Classical Heisenberg spins on the triangular lattice, with J₁, J₂, J₃, J₄ and J₆

The infinite triangular lattice consists of the integer points (x, y), with metric R² = x² + xy + y². Each site has a classical unit vector S in three dimensions, and H = Σ J Sᵢ·Sⱼ, counting each pair once, with couplings labelled by symmetry class.

class | R² | example | pairs per site
1 | 1 | (0,0) to (1,0) | 3
2 | 3 | (0,0) to (1,1) | 3
3 | 4 | (0,0) to (2,0) | 3
4 | 7 | (0,0) to (2,1) | 6
6 | 12 | (0,0) to (2,2) | 3

Bound the ground-state energy per site, E₀, for (J₁, J₂, J₃, J₄, J₆) = (10, 3, 1, 2, 1), (4, 2, −1, 1, 1), (−20, 7, −3, 6, −6) and (−4, 2, 2, −1, 1).

Decimal bounds are rounded outwards (lower ones down, upper ones up). The field that saturates the spins is rounded up, and gaps come from the printed bounds.

The Luttinger–Tisza method relaxes |S| = 1 on every site to ⟨|S|²⟩ = 1 on average. The energy is then a quadratic form in Fourier modes, so E₀ ≥ min λ(k), where λ is Λ = ½ Σ J e^(ik·r), summed over the separations r. Here k·r = ux + vy.
Λ = J₁(cos u + cos(u−v) + cos v) + J₂(cos(2u−v) + cos(u+v) + cos(u−2v)) + J₃(cos 2u + cos(2u−2v) + cos 2v) + J₄(cos(3u−v) + cos(3u−2v) + cos(2u+v) + cos(2u−3v) + cos(u+2v) + cos(u−3v)) + J₆(cos(4u−2v) + cos(2u+2v) + cos(2u−4v))

Symmetric points of the zone give:
k₁ = (0°, 0°): 3J₁ + 3J₂ + 3J₃ + 6J₄ + 3J₆
k₂ = (180°, 0°): 3J₃ + 3J₆ − J₁ − J₂ − 2J₄
k₃ = (−120°, 120°): (6J₂ + 6J₆ − 3J₁ − 3J₃ − 6J₄)/2

For (10, 3, 1, 2, 1), in terms of each class's mean C = ⟨Sᵢ·Sⱼ⟩, the energy per site is E = 30C₁ + 9C₂ + 3C₃ + 12C₄ + 3C₆ ≥ −57. A squared sum of the spins a, b, c, … of a cluster is never negative, and averaging it over the cluster's symmetry images constrains these means. Brackets give the classes of its pairs. Elaborate squares can do better than simple ones, but are listed only where they match the best bound from λ.
On the 5-site cluster a (0,0), b (1,0), c (0,1), d (1,1), e (2,2) [ab, ac, bc, bd, cd in class 1; ad, de in 2; be, ce in 4; ae in 6], L₁ = ⟨|a + b + c + d + e|²⟩ = 5 + 10C₁ + 4C₂ + 4C₄ + 2C₆ ≥ 0.
On the 4-site cluster a (0,0), b (1,0), c (0,1), d (2,2) [ab, ac, bc in 1; bd, cd in 4; ad in 6], ⟨|a + b + c + d|²⟩ = 4 + 6C₁ + 4C₄ + 2C₆, so L₂ = 2 + 3C₁ + 2C₄ + C₆ ≥ 0.
On a (0,0), b (1,0), c (2,0), d (0,1), e (1,1), f (2,1) [ab, ad, bc, bd, be, ce, cf, de, ef in 1; ae, bf, cd in 2; ac, df in 3; af in 4], ⟨|a + b + c + d + e + f|²⟩ = 6 + 18C₁ + 6C₂ + 4C₃ + 2C₄, so L₃ = 3 + 9C₁ + 3C₂ + 2C₃ + C₄ ≥ 0.
On a (3,−1), b (0,0), c (1,0), d (0,1), e (2,2) [bc, bd, cd in 1; ac in 2; ab, ad, ae, ce, de in 4; be in 6], L₄ = ⟨|a + b + c + d + e|²⟩ = 5 + 6C₁ + 2C₂ + 10C₄ + 2C₆ ≥ 0.
On the rhombus a (0,0), b (1,0), c (0,1), d (1,1) [ab, ac, bc, bd, cd in 1; ad in 2], ⟨|a + b + c + d|²⟩ = 4 + 10C₁ + 2C₂, so L₅ = 2 + 5C₁ + C₂ ≥ 0. So E + 447/32 = (15/32)L₁ + (9/16)L₂ + (3/2)L₃ + (3/4)L₄ + (9/8)L₅ ≥ 0.
In floating point, λ = 57, −11, −21/2 at the symmetric points. A numerical search suggests the line k = (180° + q, 2q). Along it, with t = cos q, λ = 64t⁶ − 64t⁵ − 56t⁴ + 56t³ + 20t² − 26t − 5, which is least at t = 0.9033. The least found is −11.8974, at k = (205.4°, 50.8°). A grid of N steps along each reciprocal period misses at most B(2π/N)²/8, where B sums bounds on Λ's second derivatives in those phases. With B = 252, the grids N = 8, 64, 8192 (refined only where needed, in interval arithmetic) have the least λ = −11, −11.8703, −11.8974, and so prove E₀ ≥ −30.5, −12.18, −11.8975.
Coplanar spins at azimuth k·r on the site at r, with k = (−154.6°, 50.8°), all at polar angle 90° (as whenever none is given), have C = (−0.39155, 0.17431, 0.35433, −0.16753, −0.25747) and E ≤ −11.8974. So −11.8975 ≤ E₀ ≤ −11.8974. Relative to the size of the upper bound, the gaps were 379% (bonds), 17% (squares) and 0.00084% (Luttinger–Tisza, all from the grid and rounding). The lower bound used only ⟨|S|²⟩ = 1, so it holds for every mode. The uniform mode has eigenvalue 57, so at magnetization M, E ≥ −11.8975 + 68.8975M², and a field h ≥ 137.80, which adds −hM, saturates the spins.

For (4, 2, −1, 1, 1), E = 12C₁ + 6C₂ − 3C₃ + 6C₄ + 3C₆ ≥ −30.
On a (−1,0), b (0,0), c (1,0), d (0,1), e (1,1), f (1,2) [ab, bc, bd, cd, ce, de, ef in 1; ad, be, df in 2; ac, cf in 3; ae, bf in 4; af in 6], ⟨|a + b − c + d + e + f|²⟩ = 6 + 2C₁ + 6C₂ − 4C₃ + 4C₄ + 2C₆, so L₆ = 3 + C₁ + 3C₂ − 2C₃ + 2C₄ + C₆ ≥ 0.
On a (0,0), b (1,0), c (2,0), d (0,1), e (1,1), f (2,2) [ab, ad, bc, bd, be, ce, de in 1; ae, cd, ef in 2; ac, cf in 3; bf, df in 4; af in 6], ⟨|a + b − c + d + e + f|²⟩ = 6 + 6C₁ + 2C₂ − 4C₃ + 4C₄ + 2C₆, so L₇ = 3 + 3C₁ + C₂ − 2C₃ + 2C₄ + C₆ ≥ 0. So E + 35/4 = (3/4)L₁ + (1/4)L₅ + (5/8)L₆ + (7/8)L₇ ≥ 0.
Here λ = 24, −8, 3/2 at the symmetric points. The least found is −8, at k₂. With B = 160, the grids N = 8, 64, 8192 each have the least λ = −8, and so prove E₀ ≥ −20.4, −8.20, −8.0001, in 0.3 s.
Collinear spins with k = (180°, 0°) have C = (−1/3, −1/3, 1, −1/3, 1) and E = −8. So −8.0001 ≤ E₀ ≤ −8. The gaps were 275% (bonds), 9.4% (squares) and 0.0013% (Luttinger–Tisza, all from the grid and rounding).

For (−20, 7, −3, 6, −6), E = −60C₁ + 21C₂ − 9C₃ + 36C₄ − 18C₆ ≥ −144.
On the sites of L₁, L₈ = ⟨|b + c + e − a − d|²⟩ = 5 − 6C₁ + 4C₄ − 2C₆ ≥ 0.
On the rectangle a (0,0), b (2,0), c (−1,2), d (1,2) [ac, bd in 2; ab, cd in 3; ad, bc in 4], ⟨|a + b + c + d|²⟩ = 4 + 4C₂ + 4C₃ + 4C₄, so L₉ = 1 + C₂ + C₃ + C₄ ≥ 0.
On the regular hexagon a (1,0), b (2,0), c (0,1), d (2,1), e (0,2), f (1,2) [ab, ac, bd, ce, df, ef in 1; ad, ae, bc, bf, cf, de in 2; af, be, cd in 3], ⟨|a − b − c + d + e − f|²⟩ = 6 − 12C₁ + 12C₂ − 6C₃, so L₁₀ = 1 − 2C₁ + 2C₂ − C₃ ≥ 0.
On the sites of L₂, L₁₁ = ⟨|b + c + 2d − a|²⟩ = 7 − 2C₁ + 8C₄ − 4C₆ ≥ 0.
On a (0,−2), b (1,0), c (2,0), d (−2,2) [bc in 1; ab, bd in 4; ac, ad, cd in 6], L₁₂ = ⟨|a + b − 2c + d|²⟩ = 7 − 4C₁ + 4C₄ − 6C₆ ≥ 0. So E + 2053/40 = (247/40)L₈ + L₉ + 10L₁₀ + (49/40)L₁₁ + (1/8)L₁₂ ≥ 0.
Here λ = −30, −26, 39/2 at the symmetric points. A numerical search suggests the line k = (2q, q). Along it, with t = cos q, λ = −384t⁶ + 192t⁵ + 648t⁴ − 184t³ − 340t² − 10t + 48, which is least at t = 0.7269. The least found is −46.3582, at k = (86.8°, 43.4°). With B = 836, the grids N = 8, 64, 8192 have the least λ = −46.1838, −46.1850, −46.3582, and so prove E₀ ≥ −110.7, −47.20, −46.3583.
Coplanar spins with k = (86.8°, 43.4°) have C = (0.50299, −0.09697, −0.29404, −0.35528, 0.22215) and E ≤ −46.3581. So −46.3583 ≤ E₀ ≤ −46.3581. The gaps were 211% (bonds), 11% (squares) and 0.00043% (Luttinger–Tisza, all from the grid and rounding).

For (−4, 2, 2, −1, 1), E = −12C₁ + 6C₂ + 6C₃ − 6C₄ + 3C₆ ≥ −33.
On a (0,−2), b (0,0), c (1,0), d (2,0), e (−2,2) [bc, cd in 1; ab, bd, be in 3; ac, ce in 4; ad, ae, de in 6], L₁₃ = ⟨|a + b − c + d + e|²⟩ = 5 − 4C₁ + 6C₃ − 4C₄ + 6C₆ ≥ 0.
On the sites of L₆, ⟨|a − b + c + d − e + f|²⟩ = 6 − 10C₁ + 6C₂ + 4C₃ − 4C₄ + 2C₆, so L₁₄ = 3 − 5C₁ + 3C₂ + 2C₃ − 2C₄ + C₆ ≥ 0.
On the rhombus a (0,0), b (2,0), c (0,2), d (2,2) [ab, ac, bc, bd, cd in 3; ad in 6], ⟨|a + b + c + d|²⟩ = 4 + 10C₃ + 2C₆, so L₁₅ = 2 + 5C₃ + C₆ ≥ 0.
On a (2,−1), b (0,0), c (2,0), d (0,1), e (2,1), f (0,2) [ac, bd, ce, df in 1; ab, cd, ef in 2; ad, ae, bc, bf, cf, de in 3; af, be in 4], ⟨|b + c + f − a − d − e|²⟩ = 6 − 8C₁ − 6C₂ + 12C₃ − 4C₄, so L₁₆ = 3 − 4C₁ − 3C₂ + 6C₃ − 2C₄ ≥ 0.
On a (2,−2), b (1,−1), c (−2,0), d (−1,0), e (0,1), f (0,2) [ab, cd, ef in 1; bd, be, de in 2; ad, ae, bc, bf, ce, df in 4; ac, af, cf in 6], ⟨|b + d + e − a − c − f|²⟩ = 6 − 6C₁ + 6C₂ − 12C₄ + 6C₆, so L₁₇ = 1 − C₁ + C₂ − 2C₄ + C₆ ≥ 0. So E + 288/37 = (2/37)L₁₃ + (151/74)L₁₄ + (1/37)L₁₅ + (9/37)L₁₆ + (45/74)L₁₇ ≥ 0.
Here λ = −3, 13, 15 at the symmetric points. A numerical search suggests the line k = (q, 0). Along it, with t = cos q, λ = 8t⁴ − 8t³ + 4t² − 7, which is least at t = 0. The least found is −7, at k = (90°, 0°). With B = 176, the grids N = 8, 64, 8192 each have the least λ = −7, and so prove E₀ ≥ −20.6, −7.22, −7.0001.
Coplanar spins with k = (90°, 0°) have C = (1/3, −1/3, −1/3, −1/3, −1/3) and E = −7. So −7.0001 ≤ E₀ ≤ −7. The gaps were 371% (bonds), 11% (squares) and 0.0014% (Luttinger–Tisza, all from the grid and rounding).